Testing twelve moments of four fermion modes

The c are fermion operators, and n = c†c. Does any state have these means?
  (a) ⟨n₁⟩ = 0.3, ⟨n₃⟩ = 0.55, ⟨n₄⟩ = 0.5, ⟨n₁n₂⟩ = 0.05, ⟨n₁n₃⟩ = 0.2, ⟨n₂n₃⟩ = 0.35, ⟨c†₁c₃⟩ = −0.05, ⟨n₁c†₂c₃⟩ = 0, ⟨n₂c†₁c₃⟩ = −0.15, ⟨n₄c†₁c₂⟩ = 0.15, ⟨n₄c†₁c₃⟩ = 0.2, ⟨n₄c†₂c₃⟩ = −0.1
  (b) ⟨n₁⟩ = 0.2, ⟨n₃⟩ = 0.9, ⟨n₄⟩ = 0.8, ⟨n₁n₂⟩ = 0, ⟨n₁n₃⟩ = 0, ⟨n₂n₃⟩ = 0.6, ⟨c†₁c₃⟩ = 0, ⟨n₁c†₂c₃⟩ = −0.2, ⟨n₂c†₁c₃⟩ = 0, ⟨n₄c†₁c₂⟩ = −0.1, ⟨n₄c†₁c₃⟩ = 0.2, ⟨n₄c†₂c₃⟩ = −0.1
  (c) ⟨n₁⟩ = 0.5, ⟨n₃⟩ = 0.8, ⟨n₄⟩ = 0.1, ⟨n₁n₂⟩ = 0.1, ⟨n₁n₃⟩ = 0.4, ⟨n₂n₃⟩ = 0.4, ⟨c†₁c₃⟩ = 0.3, ⟨n₁c†₂c₃⟩ = 0.2, ⟨n₂c†₁c₃⟩ = 0.4, ⟨n₄c†₁c₂⟩ = 0, ⟨n₄c†₁c₃⟩ = −0.1, ⟨n₄c†₂c₃⟩ = 0
  (d) ⟨n₁⟩ = 0.16, ⟨n₃⟩ = 0.68, ⟨n₄⟩ = 0.2, ⟨n₁n₂⟩ = 0.06, ⟨n₁n₃⟩ = 0, ⟨n₂n₃⟩ = 0.54, ⟨c†₁c₃⟩ = −0.22, ⟨n₁c†₂c₃⟩ = 0, ⟨n₂c†₁c₃⟩ = −0.32, ⟨n₄c†₁c₂⟩ = −0.1, ⟨n₄c†₁c₃⟩ = 0, ⟨n₄c†₂c₃⟩ = 0.08

(a) For A = x₁·c†₂c₁ + x₂·c†₂c₃ + x₃·c†₃c₁ + x₄·n₄ with real x, every state has ⟨A†A⟩ = xᵀMx ≥ 0 (the G condition). Here Mᵢⱼ is the real part of ⟨Oᵢ†Oⱼ⟩, for the operators O in A. The given means are real, so the adjoint of each operator has the same mean:
  M₁₁ = ⟨n₁⟩ − ⟨n₁n₂⟩; M₁₂ = ⟨c†₁c₃⟩ − ⟨n₂c†₁c₃⟩; M₁₃ = −⟨n₁c†₂c₃⟩; M₁₄ = ⟨n₄c†₁c₂⟩
  M₂₂ = ⟨n₃⟩ − ⟨n₂n₃⟩; M₂₃ = 0; M₂₄ = ⟨n₄c†₂c₃⟩
  M₃₃ = ⟨n₁⟩ − ⟨n₁n₃⟩; M₃₄ = ⟨n₄c†₁c₃⟩
  M₄₄ = ⟨n₄⟩
With the given numbers, M = [[0.25, 0.1, 0, 0.15], [0.1, 0.2, 0, −0.1], [0, 0, 0.1, 0.2], [0.15, −0.1, 0.2, 0.5]]. No principal 2 × 2 minor is negative. Completing squares,
  20xᵀMx = 2(x₃ + 2x₄)² + (x₁ + 2x₂ − x₄)² + 4(x₁ + x₄)² − 3x₄².

The squared forms are independent, so a negative coefficient makes xᵀMx negative for some x, and no state has these means. For example, A = −n₄ + c†₂c₁ − c†₂c₃ + c†₃c₁ demands 2⟨n₁⟩ + ⟨n₃⟩ + ⟨n₄⟩ − 2⟨c†₁c₃⟩ − ⟨n₁n₂⟩ − ⟨n₁n₃⟩ − ⟨n₂n₃⟩ − 2⟨n₁c†₂c₃⟩ + 2⟨n₂c†₁c₃⟩ − 2⟨n₄c†₁c₂⟩ − 2⟨n₄c†₁c₃⟩ + 2⟨n₄c†₂c₃⟩ ≥ 0, but 2·0.3 + 0.55 + 0.5 − 2·(−0.05) − 0.05 − 0.2 − 0.35 + 2·(−0.15) − 2·0.15 − 2·0.2 + 2·(−0.1) = −0.05.

(b) With the given numbers, M = [[0.2, 0, 0.2, −0.1], [0, 0.3, 0, −0.1], [0.2, 0, 0.2, 0.2], [−0.1, −0.1, 0.2, 0.8]]. Completing squares,
  10xᵀMx = (1/3)(3x₂ − x₄)² + 2(x₁ + x₃ + x₄)² + (1/51)(−9x₁ + 17x₄)² − (27/17)x₁².

No state has these means: A = n₄ + 2c†₂c₁ − 2c†₃c₁ demands 8⟨n₁⟩ + ⟨n₄⟩ − 4⟨n₁n₂⟩ − 4⟨n₁n₃⟩ + 8⟨n₁c†₂c₃⟩ + 4⟨n₄c†₁c₂⟩ − 4⟨n₄c†₁c₃⟩ ≥ 0, but 8·0.2 + 0.8 + 8·(−0.2) + 4·(−0.1) − 4·0.2 = −0.4.

(c) With the given numbers, M = [[0.4, −0.1, −0.2, 0], [−0.1, 0.4, 0, 0], [−0.2, 0, 0.1, −0.1], [0, 0, −0.1, 0.1]]. Completing squares,
  10xᵀMx = (−x₃ + x₄)² + (1/4)(−x₁ + 4x₂)² + (1/60)(15x₁ − 8x₃)² − (16/15)x₃².

No state has these means: A = n₄ + c†₂c₁ + 2c†₃c₁ demands 5⟨n₁⟩ + ⟨n₄⟩ − ⟨n₁n₂⟩ − 4⟨n₁n₃⟩ − 4⟨n₁c†₂c₃⟩ + 2⟨n₄c†₁c₂⟩ + 4⟨n₄c†₁c₃⟩ ≥ 0, but 5·0.5 + 0.1 − 0.1 − 4·0.4 − 4·0.2 + 4·(−0.1) = −0.3.

(d) With the given numbers, M = [[0.1, 0.1, 0, −0.1], [0.1, 0.14, 0, 0.08], [0, 0, 0.16, 0], [−0.1, 0.08, 0, 0.2]]. Completing squares,
  50xᵀMx = 8x₃² + 5(x₁ + x₂ − x₄)² + (1/2)(2x₂ + 9x₄)² − (71/2)x₄².

No state has these means: A = n₄ + c†₂c₁ − c†₂c₃ demands ⟨n₁⟩ + ⟨n₃⟩ + ⟨n₄⟩ − 2⟨c†₁c₃⟩ − ⟨n₁n₂⟩ − ⟨n₂n₃⟩ + 2⟨n₂c†₁c₃⟩ + 2⟨n₄c†₁c₂⟩ − 2⟨n₄c†₂c₃⟩ ≥ 0, but 0.16 + 0.68 + 0.2 − 2·(−0.22) − 0.06 − 0.54 + 2·(−0.32) + 2·(−0.1) − 2·0.08 = −0.12.